Bose–Hubbard model on the two-leg ladder at filling 2

Each site of the infinite two-leg ladder holds any number of bosons, n = b†b. A site has 2 leg bonds and 1 rung bond.
H = −Σ_leg K_ij − 2 Σ_rung K_ij + Σ u_i, with K_ij = b_i†b_j + h.c. and u = 10n(n − 1).
Bound e, the lowest energy per site at mean density ⟨n⟩ = 2.

Bounds and percentage ranges are rounded outwards (lower ends down, upper ends up). Gaps and other percentages come from the printed numbers.

Anderson's bound writes H as a sum of overlapping cluster Hamiltonians h, each at least its lowest level. A chemical potential handles the density: replacing u by v = u − 22n shifts e by −44. Each h conserves N = Σ n, so small N can be diagonalized (levels at or near the minimum are rounded down, to certified floors). For the tail of large N, h is bounded by a sum of one-site floors, since ±K_ij ≤ n_i + n_j.
A leg bond has h = −K₁₂ + ¼(v₁ + v₂). On |2, 2⟩, |3, 1⟩, |4, 0⟩ (symmetrized) it is [−12, −2√3, 0; −2√3, −7, −2; 0, −2, 8]. For N = 0…4 the lowest levels are 0, −6.5, −11.702, −13.745, −13.8107. For whole n the floor is 2.5n² − 9n ≥ 3n − 14 on each end, so h ≥ 3N − 28, which is at least −13 from N = 5 on.
A rung bond has 2 times the h of a leg bond.
So e ≥ 44 − 13.8107 + 1/2 × (−27.6214) ≥ 16.378.

For the star of bonds around a site, let h be 0.67u − 18.3n at the centre, plus the mean of 0.13u − 2.9n − K over its 2 leg neighbours, plus 0.2u − 5.2n − K for its rung neighbour. For N = 0…12 the lowest levels are 0, −18.405, −24.943, −29.697, −31.775, −33.441, −34.674, −35.221, −35.3112, −34.735, −33.66, −32.027, −29.866. For whole n the floor is 6.7n² − 27n ≥ 2n − 31.2 on the centre, 0.65n² − 2.6n ≥ 2n − 8 on each of 2 tips and 2n² − 8.2n ≥ 2n − 12.6 on one tip, so h ≥ 2N − 59.8, which is at least −33.8 from N = 13 on. The stars add up to H with u replaced by u − 26.4n, so e ≥ 52.8 − 35.3112 ≥ 17.488.

Trial states bound e from above. The best Gutzwiller product of one-site states that was found has probabilities P(0), P(1), … ≈ 0.001, 0.144, 0.712, 0.139, 0.004, <0.001, … with |⟨b⟩| = 1.06. From its unrounded amplitudes, on-site energy 23.0503 and hopping −4.4917 give e ≤ 18.559. Products of clusters of 2 sites, holding all the rung bonds, give 18.268. Matrix-product states of bond dimension 2, 4, 8 and 12 give 18.171, 18.009, 17.951 and 17.948.

In the table, a cluster's bonds first have equal weights within a class, each with its share of its ends. Then each u, n and bond gets its own weight. The chemical potential is optimized for every entry. Sectors up to the listed N are certified one by one, on symmetric states, which hold the lowest level by Perron–Frobenius. A double star is a bond and every bond that touches it. 'With all neighbours' adds every adjacent site, and all bonds among them. Gaps from the reweighted bounds to 17.948 are relative to T = 4.40, the size of the hopping energy in the matrix-product state.
clusters | sites | N ≤ | states in the largest sector | e ≥ (equal) | e ≥ (reweighted) | gap | seconds
bonds | 2, 2 | 24 | 13 | 16.378 | 16.378 | 36% | 0.1
stars | 4 | 12 | 252 | 17.407 | 17.492 | 10% | 0.3
4-rings | 4 | 12 | 119 | 17.416 | 17.416 | 12% | 0.07
double stars | 6, 6 | 21 | 32890 | 17.579 | 17.708 | 5.5% | 24
two 4-rings on one bond | 6 | 17 | 6666 | 17.664 | 17.733 | 4.9% | 2
bonds with all neighbours | 6, 6 | 21 | 32890 | 17.650 | 17.732 | 4.9% | 25

Once averaged over the lattice's symmetries, a state has the same ⟨n⟩, ⟨u⟩ and ⟨K⟩ throughout each class, and reweighting exploits that. The optimum of the equally weighted two 4-rings on one bond has these uncertified averages:
part | averages | its best share of the class's u or K
α: 4 sites of degree 2 | ⟨n⟩ = 2.00, ⟨u⟩ = 22.34 | 0.28
β: 2 sites of degree 3 | ⟨n⟩ = 2.00, ⟨u⟩ = 22.49 | 0.72
4 leg bonds α–β | ⟨K⟩ = 2.24 | 1.00
2 rung bonds α–α | ⟨K⟩ = 2.56 | 0.22
1 rung bond β–β | ⟨K⟩ = 2.39 | 0.78
After reweighting, ⟨u⟩ = 22.48 on sites, ⟨K⟩ = 2.23 on leg bonds and ⟨K⟩ = 2.52 on rung bonds. Leaving the weights of n, of u or of the bonds unoptimized gives 17.671, 17.668 or 17.666. With all weights free, also making equivalent sites agree on every P(n) up to n = 5 adds nothing visible. At the reweighted optimum (17.733) the 6-site cluster has N = 12, and P(n) ≈ 0.001, 0.118, 0.763, 0.115, 0.003, <0.001, … on a site of degree 3, against 0.001, 0.112, 0.775, 0.110, 0.002, <0.001, … in the matrix-product state. Thus 17.733 ≤ e ≤ 17.948, and the Gutzwiller bound is too high by 13% to 19% of T.

With the hopping scaled by s, using reweighted two 4-rings on one bond:
s | e ≥ | Gutzwiller e ≤ | its largest |⟨b⟩|
1/4 | 19.883 | 20.000 | 0
1/2 | 19.500 | 20.000 | 0
3/4 | 18.783 | 19.539 | 0.89
5/4 | 16.447 | 17.342 | 1.14
3/2 | 15.017 | 15.986 | 1.19
2 | 11.906 | 13.019 | 1.24
As e is concave in s, the true hopping energy at s = 1 is at least (15.017 − 17.948)/0.5 = −5.862 and at most (17.948 − 18.783)/0.25 = −3.34.